Order of two Bloch levels at X in a rectangular lattice with plane group pm

A particle in the infinite continuum has H = −∇² + V, with

V = −0.1 C₁ + 0.1 C₂ + 0.1 C₃
C₁ = cos y
C₂ = cos x
C₃ = cos x sin y

The coordinates are the phases bᵢ·r of the cell's reciprocal basis, so ∇² = ∂x² + 0.75∂y², with energies in units of ħ²b₁²/2m. Reciprocal vectors G = (h, j) have integer entries, and |G|² = h² + 0.75j².

At Bloch vector k = (1/2, 0), sector A is odd under (x, y) → (−x, y). Sector B is even under (−x, y). Bound their lowest levels, E_A and E_B, and Δ = E_B − E_A.

Bounds are rounded outwards (lower ones down, upper ones up). Percentages and bounds on Δ come from the printed numbers.

Term by term V ≥ −(0.1×1 + 0.1×1 + 0.1×1) = −0.3, and subdividing the cell proves V ≥ v = −0.242.

Sector A has symmetrized waves of kinetic energy 0.25, 1, 1, …, of which nine are needed.

function | kinetic energy t | mean square
f₁ = sin(x/2) | 0.25 | 1/2
f₂ = sin(x/2) sin y | 1 | 1/4
f₃ = sin(x/2) cos y | 1 | 1/4
f₄ = sin(3x/2) | 2.25 | 1/2
f₅ = sin(3x/2) sin y | 3 | 1/4
f₆ = sin(3x/2) cos y | 3 | 1/4
f₇ = sin(x/2) sin 2y | 3.25 | 1/4
f₈ = sin(x/2) cos 2y | 3.25 | 1/4
f₉ = sin(3x/2) sin 2y | 5.25 | 1/4

C₁f₁ = f₃
C₂f₁ = −(1/2) f₁ + (1/2) f₄
C₃f₁ = −(1/2) f₂ + (1/2) f₅
Vf₁ = −0.05 f₁ − 0.05 f₂ − 0.1 f₃ + 0.05 f₄ + 0.05 f₅
C₁f₃ = (1/2) f₁ + (1/2) f₈
C₂f₃ = −(1/2) f₃ + (1/2) f₆
C₃f₃ = −(1/4) f₇ + (1/4) f₉
Vf₃ = −0.05 f₁ − 0.05 f₃ + 0.05 f₆ − 0.025 f₇ − 0.05 f₈ + 0.025 f₉

So f₁ has energy θ = 0.25 − 0.05 = 0.2, and squared couplings (after normalization) w₂ = 0.05²/2 = 0.00125, w₃ = 0.1²/2 = 0.005, w₄ = 0.05² = 0.0025 and w₅ = 0.05²/2 = 0.00125. Orthogonal to f₁ and f₃, H ≥ t + v ≥ 1 − 0.242 = 0.758. So E = 0.1893 is a lower bound if the Schur complement of H − E on f₁ and f₃ is nonnegative. Each other function lowers that by at most the product of its couplings over t + v − E, which leaves 1/2 × [[a, b], [b, c]], with
a = 0.0107 − 0.00125/0.5687 − 0.0025/1.8187 − 0.00125/2.5687 ≥ 0.00664
c = 0.38035 − 0.00125/2.5687 − 0.0015625/2.8187 − 0.0003125/4.8187 ≥ 0.37924
b = −0.05
As a > 0 and ac ≥ b², E_A ≥ 0.1893. From above, f₁ + u f₃ has energy (0.2 − 0.1 u + 0.475 u²)/(1 + 0.5 u²), and u = 0.13 gives E_A ≤ 0.1934.

Sector B starts at t = 0.25, 1, 1, …, of which nine are needed.

function | t | mean square
g₁ = cos(x/2) | 0.25 | 1/2
g₂ = cos(x/2) cos y | 1 | 1/4
g₃ = cos(x/2) sin y | 1 | 1/4
g₄ = cos(3x/2) | 2.25 | 1/2
g₅ = cos(3x/2) cos y | 3 | 1/4
g₆ = cos(3x/2) sin y | 3 | 1/4
g₇ = cos(x/2) cos 2y | 3.25 | 1/4
g₈ = cos(x/2) sin 2y | 3.25 | 1/4
g₉ = cos(3x/2) sin 2y | 5.25 | 1/4

C₁g₁ = g₂
C₂g₁ = (1/2) g₁ + (1/2) g₄
C₃g₁ = (1/2) g₃ + (1/2) g₆
Vg₁ = 0.05 g₁ − 0.1 g₂ + 0.05 g₃ + 0.05 g₄ + 0.05 g₆
C₁g₂ = (1/2) g₁ + (1/2) g₇
C₂g₂ = (1/2) g₂ + (1/2) g₅
C₃g₂ = (1/4) g₈ + (1/4) g₉
Vg₂ = −0.05 g₁ + 0.05 g₂ + 0.05 g₅ − 0.05 g₇ + 0.025 g₈ + 0.025 g₉

Here θ = 0.25 + 0.05 = 0.3, and w₂ = 0.1²/2 = 0.005, w₃ = 0.05²/2 = 0.00125, w₄ = 0.05² = 0.0025 and w₆ = 0.05²/2 = 0.00125. Keeping g₁ and g₂, with E = 0.2887 below 1 − 0.242:
a = 0.0113 − 0.00125/0.4693 − 0.0025/1.7193 − 0.00125/2.4693 ≥ 0.00667
c = 0.38065 − 0.00125/2.4693 − 0.0015625/2.7193 − 0.0003125/4.7193 ≥ 0.3795
b = −0.05
As a > 0 and ac ≥ b², E_B ≥ 0.2887. From above, g₁ + u g₂ has energy (0.3 − 0.1 u + 0.525 u²)/(1 + 0.5 u²), and u = 0.13 gives E_B ≤ 0.2934.

So far 0.0953 ≤ Δ ≤ 0.1041, which already puts A lower. Now let P project on a sector's n functions of least kinetic energy, listed above or not. Ritz's upper bound ignores the rest. Schur's lower bound keeps the couplings to them, but lowers V to −0.242 among them. Aronszajn's lowers W = V + 0.242 ≥ 0 to WP(PWP)⁻¹PW, and also bounds the second level, which Temple's inequality needs.

sector | n | Ritz (upper) | Schur | Aronszajn | Temple | (upper − best lower)/splitting | time
A | 1 | 0.200 | 0.187 | 0.187 | 0.182 | 13% | 3 ms
A | 3 | 0.1918 | 0.1897 | 0.1897 | 0.1863 | 2.1% | 3 ms
A | 8 | 0.1899481 | 0.1899449 | 0.1899449 | 0.1899268 | 0.0032% | 3 ms
A | 19 | 0.18994509 | 0.18994508 | 0.18994508 | 0.18994508 | 1.0×10⁻⁵% | 5 ms
B | 1 | 0.300 | 0.284 | 0.285 | 0.278 | 15% | 3 ms
B | 3 | 0.2918 | 0.2899 | 0.2899 | 0.2871 | 1.9% | 3 ms
B | 8 | 0.2901508 | 0.2901478 | 0.2901478 | 0.2901311 | 0.0030% | 3 ms
B | 19 | 0.29014802 | 0.29014801 | 0.29014801 | 0.29014800 | 1.0×10⁻⁵% | 4 ms

Hence 0.10020292 ≤ Δ ≤ 0.10020294, and A is lower. Among all the levels at this k (uncertified), E_A is band 1 and E_B is band 2.

First-order perturbation theory gives Δ = 0.1. Second order gives 0.2 − 0.00625/0.75 − 0.0025/2 − 0.00125/2.75 ≈ 0.189962 for A, which is provably too high, by about 0.017% of |Δ|. For B it gives 0.3 − 0.00625/0.75 − 0.0025/2 − 0.00125/2.75 ≈ 0.289962, which is provably too low, by about 0.19% of |Δ|.

Against E_A ≈ 0.189945090 (from a more precise calculation), at n = 8 the Ritz value, 0.189948032, is 0.000002942 too high and the Schur bound, 0.189944956, is 0.000000134 too low. The omitted part of the state has mean kinetic energy 5.6 and mean potential −0.01 (uncertified), where the bound assumes −0.242. Giving every omitted function the least of their kinetic energies, 5.25, makes the Schur bound 0.189944704, which multiplies its error by 2.9. Using the floor −0.3 instead makes the Schur bound 0.189944921, which multiplies its error by 1.3.